Moment hierarchy for the spin-1/2 Heisenberg model on the line graph of the CdSO₄ net, J = (1, 1, 1)

Spins 1/2 sit on the infinite line graph of the CdSO₄ net (a site on each of its bonds, with two sites joined if those bonds meet). Its 3D cell has four sites (A1, A2, B1, B2), and B1(−1,0,0) is B1 shifted by (−1,0,0) cells. Each cell's twelve bonds form three symmetry classes:
class 1, J₁ = 1: A1–B1, A1–B1(−1,0,0), A1–B2(0,0,−1), A1–B2(−1,0,−1), A2–B1, A2–B1(0,1,0), A2–B2, A2–B2(0,1,0) (making a connected net)
class 2, J₂ = 1: A1–A1(1,0,0), A2–A2(0,1,0) (making chains)
class 3, J₃ = 1: B1–B2, B1–B2(0,0,−1) (making chains)
H = Σ J Sᵢ·Sⱼ counts each bond once, with ħ = 1. Bound the ground-state energy per site, e.

Bounds and proved ranges are rounded outwards (lower ends down, upper ends up), and a tiny safety margin can shift even round values. Gaps and percentages come from the printed numbers.

Let c₁, c₂, c₃ be the means of ⟨S·S⟩ over each class. Then e = 2c₁ + 0.5 c₂ + 0.5 c₃. Squares give a first bound. Their four-spin terms cancel by S×S = iS, and an unbonded pair is given its extreme S·S.
Let S be A1's spin, and L₁ the sum over B1, B1(−1,0,0), B2(0,0,−1), B2(−1,0,−1) and L₂ the sum over A1(1,0,0), A1(−1,0,0). For U = −3S − 0.5 L₁ − 0.5 L₂ + iS×(L₁ + L₂) and V = 1.5 + S·(L₁ + L₂),
  0 ≤ U†·U + V² = 9 + 10S·L₁ + 10S·L₂ + L₁² + 2L₁·L₂ + L₂².
On average S·L₁ = 4c₁, S·L₂ = 2c₂, L₁² ≤ 5 + 4c₃, L₁·L₂ ≤ 1 + 4c₁ and L₂² ≤ 2, so 48c₁ + 20c₂ + 4c₃ ≥ −18.
Let S be B1's spin, and L₁ the sum over A1, A1(1,0,0), A2, A2(0,−1,0) and L₃ the sum over B2, B2(0,0,−1). For U = −3S − 0.5 L₁ − 0.5 L₃ + iS×(L₁ + L₃) and V = 1.5 + S·(L₁ + L₃),
  0 ≤ U†·U + V² = 9 + 10S·L₁ + 10S·L₃ + L₁² + 2L₁·L₃ + L₃².
On average S·L₁ = 4c₁, S·L₃ = 2c₃, L₁² ≤ 5 + 4c₂, L₁·L₃ ≤ 1 + 4c₁ and L₃² ≤ 2, so 48c₁ + 4c₂ + 20c₃ ≥ −18.
Multiplying by 1/48 and 1/48 and adding gives e ≥ −0.7500.

Any state bounds e from above. These repeat a unit along the given cell vectors, perhaps with commuting or disjoint gates on top, so that interval arithmetic can evaluate them on the infinite lattice.
optimized unit | repeated by | e ≤
four unentangled spins | (1,0,0) (0,1,0) (0,0,1) | −0.25 + 10⁻⁶
four spins with 12 commuting gates exp(−iθSᶻSᶻ), one a bond, in local axes | (1,0,0) (0,1,0) (0,0,1) | −0.4331
one 16-site cluster | (1,1,0) (1,−1,1) (1,−1,−1) | −0.4045
one 16-site cluster joined by three 4-site gates | (1,1,0) (1,−1,1) (1,−1,−1) | −0.4641

The matrix ⟨P†Q⟩ over any list of operators is positive semidefinite in every state. A ground state averaged over symmetries keeps its energy, so entries can be equated under translations and 16 point operations, and many vanish or coincide by spin symmetries and time reversal. Optimizing over the remaining entries, or moments, is a semidefinite program, whose dual certificate is verified in interval arithmetic. Lists are centred on A1 and B1, with 1 included, and reach is the sum of an operator's sites' distances from the centre, in bonds. For example, with A1, B1, A1(1,0,0) as sites 0 to 2, the matrix's real part, summed over components, includes
P \ Q | S₀ | S₁ | S₂ | iS₀×S₁ | iS₀×S₂
S₀ | 3/4 | c₁ | c₂ | −c₁ | −c₂
S₁ | c₁ | 3/4 | c₁ | c₁ | 0
S₂ | c₂ | c₁ | 3/4 | 0 | c₂
iS₀×S₁ | −c₁ | c₁ | 0 | 3/8 − (1/2)c₁ | (1/2)c₁
iS₀×S₂ | −c₂ | 0 | c₂ | (1/2)c₁ | 3/8 − (1/2)c₂

rung | operators added (how many at each centre) | moments | e ≥ | relative gap to −0.4641 | uncertified c₁, c₂, c₃ | seconds
1 | Sᵢ to reach 1 (7+7) | 10 | −0.7501 | 62% | −0.25, −0.25, −0.25 | <0.1
2 | Sᵢ to reach 3 (77+75) | 151 | −0.7501 | 62% | −0.25, −0.26, −0.26 | <0.1
3 | Sᵢ·Sⱼ on bonds to reach 4 (48+48) | 330 | −0.6354 | 37% | −0.21, −0.21, −0.21 | 0.2
4 | Sᵢ×Sⱼ on bonds to reach 3 (30+30) | 496 | −0.5689 | 23% | −0.19, −0.19, −0.19 | 0.3
5 | rank-2 SᵢSⱼ on bonds to reach 3 (30+30) | 496 | −0.5689 | 23% | −0.19, −0.19, −0.19 | 0.4
6 | products of spins two steps apart to reach 2 (81+81) | 946 | −0.5660 | 22% | −0.19, −0.19, −0.19 | 1
7 | three-spin products to reach 2 (60+60) | 1383 | −0.5607 | 21% | −0.19, −0.19, −0.19 | 2
8 | Sᵢ·Sⱼ on bonds to reach 7 (298+290); Sᵢ×Sⱼ on bonds to reach 4 (48+48); rank-2 SᵢSⱼ on bonds to reach 4 (48+48); three-spin products to reach 3 (140+140) | 4378 | −0.5239 | 13% | −0.17, −0.17, −0.17 | 62
Rank 2 is the symmetric traceless part of the tensor product, and pairs two steps apart get all three products. Three-spin products live on connected triples, as Sᵢ(Sⱼ·Sₖ) and Sᵢ·(Sⱼ×Sₖ).

Starting from rung 7's −0.5607, each group of operators is either dropped or extended by one shell, and the extensions' gains were used to choose rung 8:
operators | e ≥ if dropped | next reach (how many) | moments | e ≥ if extended
Sᵢ | −0.5662 | 4 (189+181) | 2691 | −0.5607
Sᵢ·Sⱼ on bonds | −0.5612 | 5 (102+102) | 1914 | −0.5464
Sᵢ×Sⱼ on bonds | −0.5660 | 4 (48+48) | 1722 | −0.5607
rank-2 SᵢSⱼ on bonds | −0.5607 | 4 (48+48) | 1722 | −0.5607
products of spins two steps apart | −0.5652 | 3 (189+189) | 2532 | −0.5600
three-spin products | −0.5660 | 3 (140+140) | 1937 | −0.5241
Dropping Sᵢ costs most, 0.0055 or 5.7% of that rung's gap. Of the extensions that were run, that of three-spin products gains most, 0.0366 or 38% of that rung's gap. Adding Sᵢ·Sⱼ on bonds gained 0.1147 at first, but only 0.0005 of that is lost by dropping them now.

Rung 8 raises the −0.7500 worked out above to −0.5239, with a separate certificate that isn't printed. So −0.5239 ≤ e ≤ −0.4641, which is 0.2141 to 0.2739 below the unentangled state's −0.25. Diagonalizing 20 sites with periods (2,−1,0) (1,2,0) (1,0,1) gives an uncertified −0.5147. Minimizing and maximizing a mean under rung 7 and e ≤ −0.4641 bounds it too.
symmetry-averaged mean | rung 8, uncertified | best trial state | proved range
c₁ | −0.174 | −0.135 | −0.344 to 0.002
c₂ | −0.175 | −0.193 | −0.468 to 0.234
c₃ | −0.175 | −0.195 | −0.468 to 0.234
S·S on A1–A2 (2 steps) | 0.031 | not run | −0.120 to 0.216
S·S on A1–B2 (2 steps) | 0.043 | not run | −0.228 to 0.192
S·S on A1–B1(0,1,0) (3 steps) | 0.017 | not run | −0.259 to 0.212
S·S on A1–A2(1,0,0) (3 steps) | −0.030 | not run | not run
S·S on A1–A1(0,1,0) (4 steps) | −0.025 | not run | not run

At other values of J₃, rung 7 and a state with commuting gates, its repeating unit and angles chosen afresh for each row, give these bounds, beside the rung's uncertified means:
J₃ | e ≥ | e ≤ | relative gap | c₁ | c₂ | c₃ | S·S on A1–A2
0.25 | −0.5811 | −0.5080 | 14% | −0.32 | 0.08 | 0.17 | 0.13
0.5 | −0.5615 | −0.4826 | 16% | −0.31 | 0.07 | 0.14 | 0.11
0.75 | −0.5508 | −0.4576 | 20% | −0.28 | −0.01 | 0.01 | 0.08
1.25 | −0.5945 | −0.4766 | 25% | −0.12 | −0.32 | −0.32 | 0.02
1.5 | −0.6388 | −0.5236 | 22% | −0.08 | −0.38 | −0.38 | 0.02
2 | −0.7414 | −0.6206 | 19% | −0.05 | −0.43 | −0.43 | 0.01